Ring puckering of 1-pyrroline

Let x measure the puckering of the five-membered ring in 1-pyrroline (SMILES C1=NCCC1), as mass-weighted distance from planarity along a relaxed path, in units of 1.7 √u Å. In cm⁻¹, on the whole line,

H = −5.83 d²/dx² + V, V = −588.2x² + 415.2x⁴.

V was fitted to MP2/def2-TZVP energies for |x| ≤ 1.4 (rms error 3 cm⁻¹); the rounded numbers define H. Bound the lowest even and odd levels, E₀ and E₁, and their difference δ. All claims are about this model, not about experiment.

Bounds, including derived ones and any figure marked "at most", are rounded outwards (lower ones down, upper ones up). Widths, ratios and the percentage come from the printed numbers.

V has minima of −208.32 at x = ±0.842, with harmonic quantum 165.6. A tangent to V as a function of x² is an oscillator that lies under it:

V ≈ −210.48 + 3.0448x² + 415.2(x² − 0.712)².

Dropping the last term gives E₀ ≥ −206.3, from −210.48 + √(5.83·3.0448). That falls short of the best upper bound below by 97% of the zero-point energy, 77.45. The tangent at x² = 0.737 gives E₁ ≥ −190.2, from −225.52 + 3√(5.83·23.8048).

Bazley and Fox keep part of what was dropped: R² ≥ RPR for any projector P. For that take

V = −2009.568 + 1238.68x² + 415.2(x² − 2.2)².

Its oscillator has states |n⟩ at −2009.568 + 84.9794(2n + 1), and R = x² − 2.2 has ⟨n|R|n⟩ = 0.03430(2n + 1) − 2.2 and ⟨n + 2|R|n⟩ = 0.03430√((n + 1)(n + 2)). The rest of V is 415.2R². With P on the first N states of a given parity, only finitely many levels move. For N = 1, R|0⟩ = −2.166|0⟩ + 0.04851|2⟩, so the even block is

[22.8, −43.6; −43.6, −1583.7],

with lowest eigenvalue at least −1585; the first unmoved even level is −1245. The smaller of the two bounds E₀, and is still below the tangent bound. Upper ends in the table are Ritz values in the same N + 1 states.

N | E₀ | E₁ | δ | width/final δ | time
1 | [−1585, −22] | [−1416, −19] | [−1394, 1566] | 2500 | 7 ms
2 | [−1247, −63] | [−1078, −75] | [−1015, 1172] | 1800 | 9 ms
4 | [−576, −120] | [−412, −124] | [−292, 452] | 620 | 8 ms
6 | [−131.03, −130.77] | [−129.76, −129.65] | [1.01, 1.38] | 0.31 | 10 ms
8 | [−130.881, −130.865] | [−129.6649, −129.6620] | [1.200, 1.219] | 0.016 | 10 ms
10 | [−130.866897, −130.866816] | [−129.662351, −129.662313] | [1.20446, 1.20459] | 0.00011 | 10 ms
12 | [−130.86682114, −130.86682077] | [−129.66231712, −129.66231679] | [1.2045036, 1.2045044] | 6.6×10⁻⁷ | 10 ms

The two brackets separate at N = 6. At N = 4 the lower bound on E₀ is off by at most 450 and the upper one by at most 11. The last row also gives E₂ in [−12.894984, −12.894982] and E₃ in [16.198218, 16.198222]. Since E₀ < V(0) = 0, the ground state of 1-pyrroline dips at planarity; the higher eigenvalues of the last row's matrices show that exactly 3 levels lie below the barrier. The splitting is 36.110 to 36.111 GHz. E₃ − E₂ is 24 times δ. The semiclassical estimate 165.6·exp(−3.620)/√(eπ) = 1.52, with the barrier integral at the harmonic level, is 1.26 times δ.

With the same V and other masses, and R chosen afresh for each:

change | kinetic coefficient | N | E₀ | δ | lower end/1.2045036
D for H throughout | 3.68 | 12 | [−145.518, −145.517] | [0.19838, 0.19839] | 0.165
T for H throughout | 2.7 | 12 | [−154.069, −154.068] | [0.045696, 0.045699] | 0.0379

Gaps and ratios use the printed bounds unless stated. Intermediate decimals and uncertified values are each rounded from full precision. The final bounds are the row N = 12, and the worked block is the row N = 1.